The transverse-field Ising model on a polyhedron of 12 triangles and 3 quadrilaterals, at Γ = 1

With Pauli matrices on 11 sites, H = C − Γ Σ Xᵢ and C = Σ J ZᵢZⱼ over 24 bonds:
J = 1 on the path 1–2–…–11, 1–4, 1–6, 2–6, 2–7, 2–9, 2–10, 3–10, 4–6, 4–10, 4–11, 5–8, 6–8, 8–10, 8–11
Bound the lowest energy E₀.

Bounds are rounded outwards (lower ones down, upper ones up), and the values g(b) are rounded down before they are summed. Errors come from the printed bounds.

C is least, −12, in 8 configurations, such as {2,4,8} down, which frustrates 1–6, 3–10, 5–6, 6–7, 9–10, 10–11. So −12 − 11×1 = −23 ≤ E₀ ≤ −12. Give each site half of its bonds' energy, of size at most ½Σ|J|. Xᵢ anticommutes with that, so E₀ ≥ −6×√(1² + 1.5²) − 5×√(1² + 3²) ≥ −26.629. That ignores frustration. Sharing out only 0.25C, and bounding the rest by C's minimum, E₀ ≥ −0.75×12 − 6×√(1² + 0.375²) − 5×√(1² + 0.75²) ≥ −21.659.

No off-diagonal element is positive, so E₀ ≥ min Hψ/ψ over configurations, for any ψ > 0 (Barta). Take ψ = r^(C/2) with r = 0.75. If flipping site i raises C by 2bᵢ, then Hψ/ψ = Σ g(bᵢ) with g(b) = −b/2 − 0.75ᵇ, which is at least −3.178 at b = 6, −2.317 at 4, −1.922 at 3, −1.563 at 2, −1.25 at 1, −1 at 0, −0.834 at −1, −0.778 at −2, −0.871 at −3, −1.161 at −4, −2.619 at −6. The worst configuration at each value of C:
C | configurations | down spins of the worst | Hψ/ψ
−12 | 8 | {2,4,8} | 3g(6) + 6g(1) + 2g(0) ≥ −19.034
−10 | 24 | {1,2,4,8} | g(6) + 2g(4) + g(2) + 5g(1) + g(0) + g(−1) ≥ −17.459
−8 | 66 | {1,2,4,5,8} | 3g(4) + g(2) + 4g(1) + g(0) + 2g(−1) ≥ −16.182
−6 | 188 | {1,3,5,7,9} | 5g(3) + g(2) + 3g(0) + g(−2) + g(−3) ≥ −15.822
−4 | 312 | {2,4,6} | 2g(4) + g(3) + g(2) + 3g(1) + 2g(−1) + g(−2) + g(−4) ≥ −15.476
−2 | 336 | {2,4,5} | g(6) + g(4) + 3g(1) + g(0) + 3g(−1) + g(−2) + g(−4) ≥ −14.686
0 | 320 | {2,4} | 2g(6) + 2g(1) + 4g(−1) + 2g(−2) + g(−6) ≥ −16.367
2 | 276 | {1,2,4} | 2g(4) + g(1) + g(0) + 5g(−1) + g(−2) + g(−6) ≥ −14.451
4 | 216 | {2,6} | 2g(4) + 2g(1) + 3g(−1) + g(−3) + 3g(−4) ≥ −13.99
6 | 152 | {1,5,7} | 3g(3) + g(0) + 3g(−2) + 3g(−3) + g(−6) ≥ −14.332
8 | 60 | {1,5,6} | g(2) + 2g(1) + g(0) + g(−1) + 2g(−2) + 3g(−3) + g(−6) ≥ −12.685
10 | 36 | {1,2} | g(4) + g(1) + 3g(−1) + g(−2) + 2g(−3) + 2g(−4) + g(−6) ≥ −13.53
12 | 40 | {2} | g(6) + 4g(−1) + 2g(−3) + 2g(−4) + 2g(−6) ≥ −15.816
18 | 12 | {1} | g(3) + 5g(−3) + 3g(−4) + 2g(−6) ≥ −14.998
24 | 2 | {} | 6g(−3) + 5g(−6) ≥ −18.321
So Barta's bound is E₀ ≥ −19.034.

The eigenvector certifies −16.23400 ≤ E₀ ≤ −16.23399. It has mean X ≈ 0.58, and weight ≈ 0.49 on the 8 minima of C. Optimized Barta and Rayleigh bounds, with sizes counted after symmetry, and errors from that upper end relative to the 4.23399 that it gains below −12:
  log ψ ∝ C (1 parameter): −19.009 (66%) and −15.626 (14%)
  a weight per bond (3 parameters): −17.889 (39%) and −15.933 (7.1%)
  + ZᵢZⱼ at distance 2 (10 parameters): −16.668 (10%) and −16.170 (1.5%)
  + any function of each bᵢ (19 parameters, 0.1 s): −16.346 (2.6%) and −16.211 (0.54%)
Minimizing ⟨H⟩ subject only to ⟨O†O⟩ ≥ 0 needs no enumeration. It gives −16.935 (17%; 33 moments) with O spanned by 1 and single Paulis, −16.899 (16%; 73 moments) with bond ZZ too and −16.277 (1.0%; 477 moments, 0.8 s) with all bond strings.

The two simple lower bounds at other fields, each retuned, with wC shared out among the sites and the rest bounded by C's minimum:
Γ | w | anticommutation ≥ | r | Barta ≥ | E₀ ≤
0.25 | 0.05 | −14.43 | 0.59 | −13.42 | −12.64
3 | 0.75 | −40.98 | 0.871 | −37.61 | −34.72
10 | 1 | −112.88 | 0.9535 | −111.76 | −110.56